Magnetization steps of spins 1/2 on a triangulated polyhedron with 12 vertices

All 12 sites have spin s = 1/2. H = Σ J Sᵢ·Sⱼ over 30 bonds:
J = 1 on the path 1–2–…–12, 1–3, 1–11, 1–12, 2–4, 2–5, 2–11, 3–6, 3–12, 4–6, 5–8, 5–9, 5–11, 6–8, 6–12, 7–10, 7–12, 8–10, 9–11, 10–12
Bound the lowest energy E(S) of each total spin. With M the total Sᶻ, which M are provably the ground state's in H − hM?

Bounds on E(S) are rounded outwards (lower ones down, upper ones up). Gaps, steps and percentages come from the printed numbers.

The polarized state has E(6) = 30×0.25 = 7.5. A magnon Σ uᵢS⁻ᵢ lowers this by ε if εuᵢ = Σⱼ J sⱼ(uᵢ − uⱼ). Here Σⱼ J sⱼ is 2 on {1,4,7,9}, 2.5 on {2,3,8,10} and 3 on {5,6,11,12}, which leads to ε(ε − 1)(ε − 3)³(ε − 4)(ε³ − 8ε² + 20ε − 31/2)² = 0. The largest ε is 4. Magnons are bosons whose hard cores and SᶻSᶻ repulsion (J > 0) only raise the energy, so E(6 − k) ≥ 7.5 − 4k, and ε is the saturation field. A mode with this ε has u = 1 on {5,12} and −1 on {6,11}, and 0 elsewhere.

For S = 4, split H − 4.4M into solvable pieces and their symmetry images, whose minima add up to a lower bound. S(A) sums the spins on the sites A, and a ⊗ b → c gives the sizes of two spins and of their sum. M′ is a piece's own M:
  −0.2 S₂·S₃ is least at 1/2 ⊗ 1/2 → 1: 0.2×(−0.25) = −0.05; likewise S₈·S₁₀
  0.2 S₂·S(1,4) − 0.3M′ is least at 1/2 ⊗ 1 → 1/2: 0.2×(−1) − 0.3×(1/2) = −0.35; likewise S₃·S(1,4), S₈·S(7,9) and S₁₀·S(7,9)
  0.2 S₅·S(2,4,9) − 0.4M′ is least at 1/2 ⊗ 3/2 → 1: 0.2×(−1.25) − 0.4×1 = −0.65 [8 images]
  0.3 S(1,2,3)² − 0.9M′ is least at spin 1/2: 0.3×0.75 − 0.9×(1/2) = −0.225; likewise S(2,3,4)², S(7,8,10)² and S(8,9,10)²
  0.1 S(1,2,11)² − 0.3M′ is least at spin 1/2: 0.1×0.75 − 0.3×(1/2) = −0.075 [8 images]
  0.2 S(1,11,12)² − 0.6M′ is least at spin 1/2: 0.2×0.75 − 0.6×(1/2) = −0.15; likewise S(4,5,6)², S(5,9,11)² and S(6,7,12)²
  0.3 S(2,5,11)² − 0.9M′ is least at spin 1/2: 0.3×0.75 − 0.9×(1/2) = −0.225; likewise S(3,6,12)², S(5,6,8)² and S(10,11,12)²
Bonds in several pieces get their full J: 0.6 + 2×0.2 = 1 on 1–2, 2–5; 0.4 + 3×0.2 = 1 on 1–11; 2×0.6 − 0.2 = 1 on 2–3; 0.6 + 0.4 = 1 on 5–6 (and bonds equivalent by symmetry). The pieces' fields total 0.9 + 0.6 + 4×0.4 + 4×0.3 = 4.3 on 1, 4, 7, 9; 3×0.9 + 2×0.4 + 3×0.3 = 4.4 on 2, 3, 8, 10; 2×0.9 + 2×0.6 + 2×0.4 + 2×0.3 = 4.4 on 5, 6, 11, 12. The field missing on single spins costs at most 4×0.1×(1/2) = 0.2. Subtract the squares' s(s+1) terms, 9. The sum is −2×0.05 − 4×0.35 − 8×0.65 − 4×0.225 − 8×0.075 − 4×0.15 − 4×0.225 − 0.2 − 9 = −18.9, so at M = S, E(S) ≥ −18.9 + 4.4S.

A moment bound minimizes ⟨H⟩ requiring only ⟨O†O⟩ ≥ 0 for spin polynomials O of a given degree (at degree 3, scalars and vectors on connected sites), and that S² acts as S(S+1) in the moments used. From degree 2 it also uses two facts about a sector's lowest state: ⟨[H, Sᵢ·Sⱼ×Sₖ]⟩ = 0, and ⟨[O, [H, O]]⟩ ≥ 0 for O = Σ c Sᵢ·Sⱼ. At S = 4 the sizes are 13 (<0.1 s), 225 (0.3 s) and 1689 (4 s) moments. Certified bounds on E(S), with the pieces retuned for each S:
S | multiplets | magnons ≥ | pieces ≥ | degree 1 ≥ | degree 2 ≥ | degree 3 ≥ | trial ≤
5 | 11 | 3.500 | 3.109 | −1.956 | 3.416 | 3.499 | 3.500
4 | 54 | −0.500 | −1.281 | −4.900 | −0.095 | 0.026 | 0.041
3 | 154 | −4.500 | −4.500 | −7.160 | −2.728 | −2.565 | −2.428
2 | 275 | −8.500 | −7.500 | −8.743 | −4.637 | −4.468 | −4.336
1 | 297 | −12.500 | −7.500 | −9.668 | −5.833 | −5.640 | −5.481
0 | 132 | −16.500 | −7.500 | −9.986 | −6.221 | −5.965 | −5.904

Relative to the spectrum's width, about 7.5 + 5.904 = 13.404, the worst gaps to the trial energies are 79% for magnons (at S = 0), 24% for pieces (at S = 2), 41% for degree 1 (at S = 5), 2.6% for degree 2 (at S = 1) and 1.2% for degree 3 (at S = 1).

M = S is lowest wherever its trial energy − hS is below the lower bound − hS′ of every other spin S′. That proves these steps below saturation:
  M = 0 between h = 0 and −5.64 + 5.904 = 0.264
  M = 1 between h = −5.481 + 5.965 = 0.484 and −4.468 + 5.481 = 1.013
  M = 2 between h = −4.336 + 5.64 = 1.304 and −2.565 + 4.336 = 1.771
  M = 3 between h = −2.428 + 4.468 = 2.04 and 0.026 + 2.428 = 2.454
  M = 4 between h = 0.041 + 2.565 = 2.606 and 3.5 − 0.041 = 3.459
  M = 5 between h = 3.5 − 0.026 = 3.474 and 7.5 − 3.5 = 4
The widest of these, at 2/3 of the full M, spans 21% of the saturation field.